The 2pπ level of FBe¹²⁺ at R = 1.2 bohr

An electron in ℝ³ has H = −½Δ − 9/r_A − 4/r_B in atomic units, with A and B fixed 1.2 apart. In ξ = (r_A+r_B)/1.2 and η = (r_B−r_A)/1.2, 2pπ has axial angular momentum m = 1, no node in ξ and no node in η. We enclose the 2pπ eigenvalue E.

Bounds are rounded outwards (lower ones down, upper ones up). Gaps and percentages come from the printed numbers, unless stated otherwise.

At R = 0 the level is the 2p state of charge 13, at −169/8. At large R, 2pπ becomes A's n = 2 parabolic state with n₁ = 0, n₂ = 0, at −81/8. The multipole series −81/8 − 4/R + 8/(27R³) estimates −13.287, without proof.

With E = −(25/18)p², 2r_Ar_B(H−E) splits into
X = −∂(ξ²−1)∂ + 1/(ξ²−1) + p²(ξ²−1) − 15.6ξ on ξ > 1 and Y = −∂(1−η²)∂ + 1/(1−η²) + p²(1−η²) − 6η on |η| < 1.
Let α be X's lowest eigenvalue, and β Y's lowest. Both grow with p, and they cancel at the p of 2pπ. So any p and λ with α ≥ λ ≥ −β prove E ≥ −(25/18)p², and the reverse inequalities prove the reverse.

For a lower bound take p = 3.11 and λ = −6.3, and put ν = 15.6/2p = 780/311 and x = 6.22(ξ−1). Expand in Laguerre functions, f = √x e^(−x/2) Σ cₖLₖ⁽¹⁾(x), whose squared norms go as the binomials C(k+1,1). X is the diagonal 12.44(k+1) − ν(ν−1) − 15.6, plus D†D with D = x d/dx + x/2 − 469/311, minus 3.11/(x+12.44). D†D is a sum of squares that link neighbouring k. The last term is −1/4 plus more squares, since f²x/(x+12.44) is the minimum of (f−d)² + xd²/12.44 over a second series d with coefficients dₖ. Dropping the squares that reach k ≥ 2 can only lower X + 6.3. It leaves a diagonal tail ≥ 23.9 and this form, exact in the proof and rounded here:
−0.8922c₀² + 23.10c₁² + (1.008c₀ + 2c₁)² + 0.25(c₀ − d₀)² + 0.5(c₁ − d₁)² + 0.04019(d₀ − d₁)².
Gaussian elimination, here and below on the exact form, gives the pivots 0.290 (d₀), 0.159 (c₀), 0.527 (d₁), 1.95 (c₁). Each negative one counts an eigenvalue under λ, and with no negative pivot, α ≥ −6.3.

On series Σ (2l+1)uₗPₗ⁽¹⁾(η) of associated Legendre functions, Y − 6.3 has the form Σ C(l+1,2)[(2l+1)(l²+l−12.3)uₗ² + 6(l+2)(uₗ−uₗ₊₁)² + 9.6721(l+2)(l+3)(uₗ−uₗ₊₂)²/(2l+3)]. Dropping the squares that reach l ≥ 7 leaves a tail ≥ 43.7 and this symmetric 6×6 band matrix:
l | diagonal | to l+1 | to l+2 | pivot
1 | 10.31 | −18 | −23.21 | 10.3
2 | 78.40 | −72 | −82.90 | 47.0
3 | 456.1 | −180 | −193.4 | 134
4 | 1685 | −360 | −369.3 | 473
5 | 4104 | −630 | – | 2093
6 | 9107 | – | – | 7965
With no negative pivot, β ≥ 6.3 and E ≥ −(25/18)(3.11)² ≥ −13.44.

For an upper bound keep every square, but set the coefficients with k ≥ 2 or l ≥ 7 to zero, which can only raise α and β. At p = 3.09, λ = −6.35 and ν = 260/103, X + 6.35 gives
−0.9877c₀² + 22.74c₁² + (1.024c₀ + 2c₁)² + 2(0.02427c₁)² + 0.25(c₀ − d₀)² + 0.5(c₁ − d₁)² + 0.04045(d₀ − d₁)² + 0.1214d₁²,
which is about −1.7 at (d₀, c₀, d₁, c₁) = (7, 9, 0, −1), so α < −6.35. Y − 6.35 gives Σ C(l+1,2)[(2l+1)(l²+l−12.35)uₗ² + 6(l+2)(uₗ−uₗ₊₁)² + 9.5481(l+2)(l+3)(uₗ−uₗ₊₂)²/(2l+3)], which is about −2257 at (u₁, u₂, u₃, u₄, u₅, u₆) = (100, 40, 13, 4, 1, 0). So β < 6.35 and E < −13.26.

Keeping N Laguerre and L Legendre terms, and tuning p, gives these bounds on E. The spreads are the distances between the two bounds on α, and on β, at the true p.
N | L | α spread | β spread | lower | upper | gap/(−E) | time
0 | 0 | – | – | −37.0 | none | – | 7 ms
2 | 2 | 4×10⁻⁶ | 9 | −28.6 | −12.2 | 123% | 10 ms
2 | 4 | 4×10⁻⁶ | 1 | −14.5 | −13.3 | 9.0% | 8 ms
2 | 6 | 4×10⁻⁶ | 0.009 | −13.3701 | −13.3614 | 0.065% | 10 ms
2 | 8 | 4×10⁻⁶ | 2×10⁻⁵ | −13.361756 | −13.361728 | 0.00021% | 10 ms
3 | 10 | 5×10⁻⁸ | 2×10⁻⁸ | −13.361729709 | −13.361729640 | 5.2×10⁻⁷% | 10 ms
The first row, with no squares, solves 4p + 7.8/p − 60.84/p² = 19.85. With long cuts but one whole group of squares omitted, the bound is −24.6 without p²(1−η²) (84% too low), −16.3 without 6(1−η) (22% too low), −14.11 without D†D (5.6% too low) and −13.397 without the differences of the dₖ (0.26% too low). The estimate −13.287 was 0.56% too high.

Uncertified, the eigenfunctions of X and Y for 2pπ have ⟨ξ⟩ = 1.373, ⟨ξ²⟩ = 1.953, ⟨η⟩ = 0.634 and ⟨η²⟩ = 0.471. So ⟨1/r_A⟩ = (5/3)(1.373 + 0.634)/(1.953 − 0.471) = 2.26, ⟨1/r_B⟩ = (5/3)(1.373 − 0.634)/(1.953 − 0.471) = 0.831. Their unrounded values give ⟨−½Δ⟩ = 10.3 and, by the virial theorem, dE/dR = 2.6.

Stretching FBe¹²⁺ in 2pπ, cuts that reach a gap of 0.01% before rounding give:
R | p | N | L | E
0.6 | 1.7 | 2 | 6 | [−15.993, −15.991]
1.2 | 3.1 | 2 | 7 | [−13.363, −13.361]
2 | 4.9 | 2 | 9 | [−12.100, −12.099]
3 | 7.2 | 2 | 11 | [−11.450, −11.449]
5 | 12 | 2 | 13 | [−10.924, −10.922]
10 | 23 | 2 | 19 | [−10.525, −10.524]